Building Bazley's bound for ¹A₁, ³E and ¹E in He₃H⁵⁺ (regular tetrahedron, R = 1.25 bohr)

Two electrons move in the continuum around fixed nuclei: He(1), He(2), He(3) and H form a regular tetrahedron of edge R, where R = 1.25. In atomic units Ĥ = h₁ + h₂ + 1/r₁₂, with h = −∇²/2 − 2/r_He(1) − 2/r_He(2) − 2/r_He(3) − 1/r_H. Energies omit the nuclear repulsion, 3·2/1.25 + 3·4/1.25 = 14.4. The point group is C3v, with He(1) at (0.36, 0.63, −0.15), He(2) at (0.36, −0.63, −0.15), He(3) at (−0.72, 0, −0.15) and H at (0, 0, 0.87). In each of the sectors ¹A₁ (totally symmetric), ³E (transforming like x) and ¹E, the levels are E₀ ≤ E₁ ≤ …, with each multiplet counted once. Which configurations carry the lower bound on E₀?

Bounds are rounded outwards (lower ones down, upper ones up). Gaps and percentages come from the printed numbers.

The states of h below −1.18 are counted by the eigenvalues above 1 of its Birman–Schwinger kernel. Expanding that in 2024 Sturmians, with a bound on the rest, shows that eigenvalue number 30 is at most 0.951, so there are only 29: 10×a₁ + 9×e + a₂. Gaussian orbitals |i⟩ approximate those, and 2×a₁ + 2×e more, marked °, allow for correlation. Bounds on their residuals prove h ≥ Σ eᵢ|i⟩⟨i| − 1.18(1 − P), where P projects on all 35. These are the main ones used below, with their radius about the centre of charge, their mean inverse distance from each kind of centre (which shows where they sit) and their e:

orbital | √⟨r²⟩ | ⟨1/r_He(1)⟩ | ⟨1/r_H⟩ | e
1a₁ | 0.825 | 1.33 | 0.97 | −6.886
1e | 1.05 | 1.30 | 0.78 | −5.057
2a₁ | 1.21 | 0.85 | 1.42 | −4.171
3a₁ | 1.83 | 0.69 | 0.62 | −3.017
2e | 1.7 | 0.77 | 0.64 | −2.770
4e | 2.3 | 0.57 | 0.47 | −2.259
6a₁ | 3.2 | 0.44 | 0.41 | −1.686
5e | 3.1 | 0.43 | 0.41 | −1.555
9e | 4.1 | 0.34 | 0.30 | −1.318
11a₁° | 2.2 | 0.87 | 0.84 | −0.863
10e° | 2.2 | 1.02 | 0.66 | −0.652

Without repulsion a configuration has its bare energy, the sum of its e. A state with an electron outside P is only known to lie above −6.886 − 1.18 = −8.066, a ceiling on every bound from these orbitals. Bazley's projection restores part of the repulsion: by Cauchy–Schwarz, 1/r₁₂ is at least the operator that is (Q r₁₂ Q)⁻¹ on a set Q of configurations and 0 elsewhere, so that replacement lowers every level. A bound is set either by an eigenvalue of the matrix inside Q or by something left outside. Q starts from the lowest configuration. Each later step adds the lowest one outside if that holds the bound down, and otherwise the one that gains most at that step. The first few give a certificate: with their bare energies D on a diagonal and a rounded matrix M ≥ Q r₁₂ Q, completing squares in D + M⁻¹ − x leaves as many negative ones as there are eigenvalues below x. That is done with the exact M⁻¹ and shown rounded, without terms under 0.0005, and rounding M and x can leave it a little below the table's row for the same configurations. The conclusions use each table's last row, and not these short certificates.

¹A₁ has 12·13/2 (a₁⊗a₁) + 11·12/2 (e⊗e) + 1·2/2 (a₂⊗a₂) = 145 configurations. From above, 128 correlated Gaussians give −12.6483, which leaves 1.1237 to recover from bare (1a₁)².

added to Q | its bare energy | bound set by | E₀ ≥ | recovered
(1a₁)² | −6.886 − 6.886 = −13.772 | Q's matrix | −12.837 | 83.2%
(1e)² | −5.057 − 5.057 = −10.114 | Q's matrix | −12.791 | 87.3%
1a₁ 3a₁ | −6.886 − 3.017 = −9.903 | Q's matrix | −12.766 | 89.5%
1a₁ 11a₁° | −6.886 − 0.863 = −7.749 | Q's matrix | −12.758 | 90.2%
1a₁ 6a₁ | −6.886 − 1.686 = −8.572 | Q's matrix | −12.745 | 91.4%
(2a₁)² | −4.171 − 4.171 = −8.342 | Q's matrix | −12.739 | 91.9%
1e 4e | −5.057 − 2.259 = −7.316 | Q's matrix | −12.734 | 92.4%
all 145 |  | Q's matrix | −12.708 | 94.7%

For the first three, with x = −12.767:

rows of M | rows of M⁻¹, to four decimals | diagonal of D + M⁻¹ − x
1.070  −0.284  −0.269 | 1.0246  0.2169  0.1290 | 0.0196
−0.284  1.234  0.181 | 0.2169  0.8682  −0.0539 | 3.5212
−0.269  0.181  1.832 | 0.1290  −0.0539  0.5701 | 3.4341

The quadratic form is about 3.521(v₂ + 0.062v₁ − 0.015v₃)² + 3.433(v₃ + 0.039v₁)² + 0.0011v₁². Outside Q nothing is below 1a₁ 2a₁ at −11.057, so E₀ ≥ −12.767, against the table's −12.766.

³E has 12·11 (a₁⊗e) + 11·10/2 (e⊗e) + 11·1 (e⊗a₂) = 198 configurations. From above, 128 correlated Gaussians give −11.1653, which leaves 0.7777 to recover from bare 1a₁ 1e.

added to Q | its bare energy | bound set by | E₀ ≥ | recovered
1a₁ 1e | −6.886 − 5.057 = −11.943 | Q's matrix | −11.243 | 90.0%
1e 3a₁ | −5.057 − 3.017 = −8.074 | Q's matrix | −11.229 | 91.8%
1e 2e | −5.057 − 2.770 = −7.827 | Q's matrix | −11.224 | 92.5%
1a₁ 4e | −6.886 − 2.259 = −9.145 | Q's matrix | −11.218 | 93.2%
1e 11a₁° | −5.057 − 0.863 = −5.920 | Q's matrix | −11.214 | 93.7%
1e 6a₁ | −5.057 − 1.686 = −6.743 | Q's matrix | −11.207 | 94.6%
1e 10e° | −5.057 − 0.652 = −5.709 | Q's matrix | −11.206 | 94.8%
all 198 |  | Q's matrix | −11.190 | 96.8%

For the first three, with x = −11.225:

rows of M | rows of M⁻¹, to four decimals | diagonal of D + M⁻¹ − x
1.429  −0.255  −0.167 | 0.7225  0.0880  0.0601 | 0.0045
−0.255  2.009  0.125 | 0.0880  0.5106  −0.0269 | 3.6616
−0.167  0.125  1.825 | 0.0601  −0.0269  0.5553 | 3.9533

The quadratic form is about 3.953(v₃ + 0.015v₁ − 0.007v₂)² + 3.661(v₂ + 0.024v₁)² + 0.0015v₁². Outside Q nothing is below 1a₁ 2e at −9.656, so E₀ ≥ −11.225, against the table's −11.224.

¹E has 12·11 (a₁⊗e) + 11·12/2 (e⊗e) + 11·1 (e⊗a₂) = 209 configurations. From above, 128 correlated Gaussians give −10.7648, which leaves 1.1782 to recover from bare 1a₁ 1e.

added to Q | its bare energy | bound set by | E₀ ≥ | recovered
1a₁ 1e | −6.886 − 5.057 = −11.943 | Q's matrix | −10.969 | 82.7%
1a₁ 4e | −6.886 − 2.259 = −9.145 | Q's matrix | −10.949 | 84.4%
(1e)² | −5.057 − 5.057 = −10.114 | Q's matrix | −10.934 | 85.6%
1e 2e | −5.057 − 2.770 = −7.827 | Q's matrix | −10.918 | 87.0%
1a₁ 9e | −6.886 − 1.318 = −8.204 | Q's matrix | −10.913 | 87.4%
1e 10e° | −5.057 − 0.652 = −5.709 | Q's matrix | −10.908 | 87.8%
1e 5e | −5.057 − 1.555 = −6.612 | Q's matrix | −10.902 | 88.4%
all 209 |  | Q's matrix | −10.864 | 91.6%

For the first three, with x = −10.936:

rows of M | rows of M⁻¹, to four decimals | diagonal of D + M⁻¹ − x
1.028  −0.245  −0.202 | 1.0272  0.1060  0.1487 | 0.0202
−0.245  2.298  0.054 | 0.1060  0.4465  −0.0020 | 2.2375
−0.202  0.054  1.357 | 0.1487  −0.0020  0.7591 | 1.5811

The quadratic form is about 2.238(v₂ + 0.047v₁ − 0.001v₃)² + 1.581(v₃ + 0.094v₁)² + 0.0012v₁². Outside Q nothing is below 1a₁ 2e at −9.656, so E₀ ≥ −10.936, against the table's −10.934.

Taking out of the full Q every configuration with an orbital of one symmetry lowers the bounds by:

orbitals | ¹A₁ | ³E | ¹E
a₁ | 1.064 (to bare (1a₁)²) | 0.753 (to bare 1a₁ 1e) | 1.079 (to bare 1a₁ 1e)
e | 0.056 | 0.753 (to bare 1a₁ 1e) | 1.079 (to bare 1a₁ 1e)
a₂ | under 0.001 | under 0.001 | under 0.001

The full bounds took 62 s. In the vector that attains each (uncertified), the slack comes from the projected repulsion and from replacing h by e. Those two parts reach from the unrounded bound up to that vector's own true energy, and so need not add up to the gap to the Gaussians' upper bound. That gap is also given relative to the ionization energy (the ion's ground energy, from a separate trial function, less this level's upper bound: −6.884 + 12.648 = 5.764 for ¹A₁, −6.884 + 11.165 = 4.281 for ³E, −6.884 + 10.764 = 3.880 for ¹E).

sector | leading weights | true − projected repulsion | ⟨h₁ + h₂⟩ − bare | gap
¹A₁ | (1a₁)² 0.990, (1e)² 0.0053, 1a₁ 3a₁ 0.0029 | 1.0925 − 1.0244 = 0.0681 | 0.0037 | 0.0597 (1.0%)
³E | 1a₁ 1e 0.997, 1e 3a₁ 0.00089, 1a₁ 4e 0.00069 | 0.7660 − 0.7428 = 0.0232 | 0.0037 | 0.0247 (0.58%)
¹E | 1a₁ 1e 0.979, (1e)² 0.013, 1a₁ 4e 0.0036 | 1.1516 − 1.0286 = 0.1230 | 0.0039 | 0.0992 (2.6%)